A one-dimensional cluster A₂BC with contact forces

The real line holds two bosons A of mass 1, one particle B of mass 4 and one particle C of mass 2. H = Σpᵢ²/2mᵢ + Σgᵢⱼδ(xᵢ − xⱼ) over six pairs (ħ = 1), where g(AA) = −4, g(AB) = −4, g(AC) = 1 and g(BC) = −4. Is A₂BC stable, and where is the bottom E of its spectrum?

Decimal bounds, including those on the margin of stability, are rounded outwards (lower ones down, upper ones up). Percentages come from the printed bounds.

A pair of reduced mass μ has the cusp exp(−κ|x|), with κ = −μg: κ(AA) = 4 × 1/2 = 2, κ(AB) = 4 × 4/5 = 16/5, κ(AC) = −1 × 2/3 = −2/3 and κ(BC) = 4 × 4/3 = 16/3. So A₂ is bound at −½ × 2 × 4 = −4, AB is bound at −½ × 16/5 × 4 = −32/5 and BC is bound at −½ × 16/3 × 4 = −32/3.

Hall–Post: the internal kinetic energy is the sum of the pairs' relative ones with weights (mᵢ + mⱼ)/8, and each weight divides that pair's energy. Dropping the AC repulsion leaves E ≥ −4/(1/4) − 2 × (32/5)/(5/8) − (32/3)/(3/4) = −11408/225 ≥ −50.7023.

Barta: E is at least the least Hψ/ψ of any positive ψ. The product ψ of the six cusps cancels every δ, and decays in each gap at the rate a = Σκ of the pairs spanning it. With vᵢ = −∂ᵢ ln ψ/mᵢ, the six orderings up to reflection have
ordering | a | v | Hψ/ψ = −Σ½mv² | probability
AABC | 68/15, 76/15, 4 | −68/15, −8/15, 4/15, 2 | −2312/225 − 32/225 − 32/225 − 4 = −364/25 | 0.3730
AACB | 68/15, 76/15, 176/15 | −68/15, −8/15, −10/3, 44/15 | −2312/225 − 32/225 − 100/9 − 3872/225 = −8716/225 | 0.1272
ABAC | 68/15, 148/15, 4 | −68/15, −4/3, 88/15, 2 | −2312/225 − 32/9 − 3872/225 − 4 = −876/25 | 0.1915
ABCA | 68/15, 148/15, 68/15 | −68/15, −4/3, 8/3, 68/15 | −2312/225 − 32/9 − 64/9 − 2312/225 = −7024/225 | 0.1690
ACAB | 68/15, 148/15, 176/15 | −68/15, −8/3, −28/15, 44/15 | −2312/225 − 64/9 − 392/225 − 3872/225 = −8176/225 | 0.0653
BAAC | 176/15, 148/15, 4 | −44/15, 28/15, 88/15, 2 | −3872/225 − 392/225 − 3872/225 − 4 = −1004/25 | 0.0740
The least value, in BAAC, proves E ≥ −1004/25 = −40.1600. The probabilities go as 1/Πa, and averaging with their unrounded values gives E ≤ −27.6888.

The v need not be a gradient. Squaring ∂ᵢ + mᵢvᵢ proves E ≥ −max Σ½mv² whenever the separation speeds of two neighbours, before and after their exchange, add up to at least −2g: 8 for AA, 8 for AB, −2 for AC and 8 for BC. The optimum rounds to this, with v reversed and negated in mirror images.
ordering | v | Σ½mv²
AABC | −5.87, −1.87, 0.35, 3.18 | 29.3343
AACB | −4.38, −0.38, −2.66, 2.51 | 29.3402
ABAC | −5.05, −0.84, 4.94, 1.72 | 29.32265
ABCA | −4.62, −1.23, 2.77, 3.99 | 29.33095
ACAB | −4.11, −2.25, −1.97, 2.64 | 29.3882
BAAC | −2.43, 1.36, 5.36, 1.5 | 29.3494
In AABC, for instance, AA has 2 × 4 = 8, AB has 2.22 + 5.78 = 8 with ABAC and BC has 2.83 + 5.17 = 8 with AACB. Hence E ≥ −29.3882.

For an upper bound, let the rate in a gap depend freely on the two groups that it separates: a = 4.8 for A–ABC, 11 for B–A₂C, 4.8 for C–A₂B, 6.2 for A₂–BC and 9.6 for AB–AC.
ordering | probability | v | Σ½mv² | contacts Σga
AABC | 0.3038 | −4.8, −1.4, 0.35, 2.4 | 18.51 | −19.2 − 24.8 − 19.2 = −63.2
AACB | 0.1326 | −4.8, −1.4, −2.4, 2.75 | 33.39 | −19.2 + 6.2 − 44 = −57
ABAC | 0.1962 | −4.8, −1.2, 4.8, 2.4 | 31.68 | −19.2 − 38.4 + 4.8 = −52.8
ABCA | 0.1962 | −4.8, −1.2, 2.4, 4.8 | 31.68 | −19.2 − 38.4 + 4.8 = −52.8
ACAB | 0.0856 | −4.8, −2.4, −1.4, 2.75 | 33.39 | 4.8 + 9.6 − 44 = −29.6
BAAC | 0.0856 | −2.75, 1.4, 4.8, 2.4 | 33.39 | −44 − 38.4 + 4.8 = −77.6
The unrounded entries give E ≤ −28.4578, and sums of 3, 8 and 24 such functions, with identical particles told apart and then symmetrized, give −28.5795, −28.7312 and −28.8080 (1.6 s).

Against E ≤ −28.8080, relative gaps are 76% for Hall–Post, 39% for Barta and 1.8% for the unrounded v, whose bound is −29.3382 (20 ms). Dropping the AC repulsion lowers that to −33.669. Uncertified, the optimum's multipliers (and the trial state) give probability 0.239 (0.276) to AABC, 0.191 (0.203) to ABCA and 0.221 (0.200) to ABAC, the trial state's three likeliest orderings, while ⟨δ⟩ is 3.02 (2.98) for AA, 3.85 (3.81) for AB, 1.82 (2.05) for AC and 4.86 (4.83) for BC.

The same bound on the fragments gives thresholds of at least −22.4547 for C + A₂B, at least −15.5539 for A + ABC, −44/3 for A₂ + BC, −32/5 for AB + AC and at least −4.0001 for B + A₂C. So A₂BC is stable, by at least 6.3533, or about 22% of |E|.